The 0–0 Franck–Condon factor for ²⁰⁹Bi¹H → ²⁰⁹Bi¹H⁺

In the photoionization of ²⁰⁹Bi¹H, each electronic state has a vibrational Hamiltonian H = −B d²/dρ² + V on ρ = r/rₑ > 0, where r is the bond length and z = 1 − 1/ρ. In cm⁻¹, for the reduced mass 1.003 u, without rotation or electron spin:

²⁰⁹Bi¹H (³Σ⁻): rₑ = 1.809 Å, B = 5.136, V = 155500z² − 74000z³ − 194000z⁴ − 183000z⁵ + 1000000z⁶, fitted to CCSD(T)/def2-TZVPP energies from 1.44 to 2.54 Å.
²⁰⁹Bi¹H⁺ (²Π): rₑ = 1.796 Å, B = 5.211, V = 167900z² − 73000z³ − 231000z⁴ − 237000z⁵ + 1100000z⁶, fitted to CCSD(T)/def2-TZVPP energies from 1.43 to 2.55 Å.

Outside those ranges each V is only made to keep a single well. These rounded numbers define the problem. Use energy bounds to enclose q, the squared overlap in r of the two exact ground states. All claims are about this model, not about experiment.

Bounds, including any figure marked "at least", are rounded outwards (lower ones down, upper ones up), with Eckart's ε − L and α rounded up, and β − L down. Percentages, ratios and ⟨V⟩ (as ε less the kinetic energy) come from the printed numbers, but ε − L for several functions does not.

If a trial state has energy ε, and L ≤ E₀ and ε < β ≤ E₁, then Eckart's inequality limits its angle α from the ground state: sin²α ≤ (ε − L)/(β − L), in radians. A better L is Temple's, ε − σ²/(β − ε), where σ² is the energy variance. Kratzer's potential D(z − η)² supplies a first L, and β, through its levels D(1 − η)²(1 − g/n²), with g = D/B and n = v + ½ + √(g + ¼).

For ²⁰⁹Bi¹H, V ≥ 107230z² (g = 20878) gives L = 739, and V ≥ 107000z² gives β = 2191. The state ρ^172.87 exp(−171.5ρ) has kinetic energy 5.136·171.5²/344.74 = 438.189 and ⟨V⟩ ≈ 446.565, so ε ≤ 884.754. Then sin²α ≤ 146/1452, and α ≤ 0.323. Its energy variance is 872.8, so Temple's bound is L = 884.085, which gives sin²α ≤ 0.669/1306 and α ≤ 0.0227. On a grid, uncertified, α = 0.0059.

For ²⁰⁹Bi¹H⁺, V ≥ 111600z² (g = 21416) gives L = 759, and V ≥ 111000z² gives β = 2248. The state ρ^178.34 exp(−177ρ) has kinetic energy 5.211·177²/355.68 = 458.995 and ⟨V⟩ ≈ 467.042, so ε ≤ 926.037. Then sin²α ≤ 168/1489, and α ≤ 0.343. Its energy variance is 788.3, so Temple's bound is L = 925.440, which gives sin²α ≤ 0.597/1322 and α ≤ 0.0213. On a grid, uncertified, α = 0.0055.

In r the trial states decay as exp(−94.80376r) and exp(−98.55234r), and peak at 1.8235 and 1.8096 Å. With I(n, k) = Γ(n)/kⁿ their overlap is

I(352.21, 193.3561)/√(I(346.74, 189.60752)·I(357.68, 197.10468)) ≈ 0.99732 ≈ cos 0.07318.

Angles between states obey the triangle inequality, so with Temple's bounds the exact states are 0.07318 ± 0.044 apart, and 0.986 ≤ q ≤ 1.000. The table's later rows mix in neighbouring powers of ρ, equally on both sides, and θ is the angle between the two trial states.

functions | L from | ε − L of ²⁰⁹Bi¹H | α of ²⁰⁹Bi¹H | ε − L of ²⁰⁹Bi¹H⁺ | α of ²⁰⁹Bi¹H⁺ | θ | q | width/0.994727 | time
1 | Kratzer | 146 | 0.323 | 168 | 0.343 | 0.0732 | [0.54, 1.00] | 46% | –
1 | Temple | 0.669 | 0.0227 | 0.597 | 0.0213 | 0.07318 | [0.986, 1.000] | 1.4% | 7 ms
3 | Temple | 0.664 | 0.0226 | 0.600 | 0.0214 | 0.07305 | [0.986, 1.000] | 1.4% | 10 ms
5 | Temple | 0.00167 | 0.00114 | 0.00231 | 0.00133 | 0.072726 | [0.99435, 0.99508] | 0.073% | 20 ms
7 | Temple | 0.000158 | 0.000348 | 0.000172 | 0.000361 | 0.0727243 | [0.99461, 0.99483] | 0.022% | 30 ms
9 | Temple | 6.89×10⁻⁷ | 2.30×10⁻⁵ | 4.54×10⁻⁷ | 1.86×10⁻⁵ | 0.07272425 | [0.994714, 0.994727] | 0.0013% | 30 ms

Three functions gain almost nothing over one. From 1 to 9 functions the sum of Temple's two gaps shrinks 1100000-fold, but that of the angles, which go as their square roots, only 1100-fold. In the last row ²⁰⁹Bi¹H contributes 55% of the total. Harmonic states exp(−a(r − rₑ)²/2), with a₁ = 53.1711 and a₂ = 55.6483 Å⁻² and centres 0.013 Å apart, would give q = [2√(a₁a₂)/(a₁ + a₂)]·exp(−0.013²a₁a₂/(a₁ + a₂)) ≈ 0.995157, too high by at least 0.00043. Since q > ½, no other level of ²⁰⁹Bi¹H⁺ can take a larger share than v = 0. The nine functions put the zero-point energies in [884.58273, 884.58274] and [925.88576, 925.88577], so it changes by an amount in [41.30302, 41.30304] cm⁻¹.

Gaps and ratios use the printed bounds unless stated. Intermediate decimals and uncertified values are each rounded from full precision.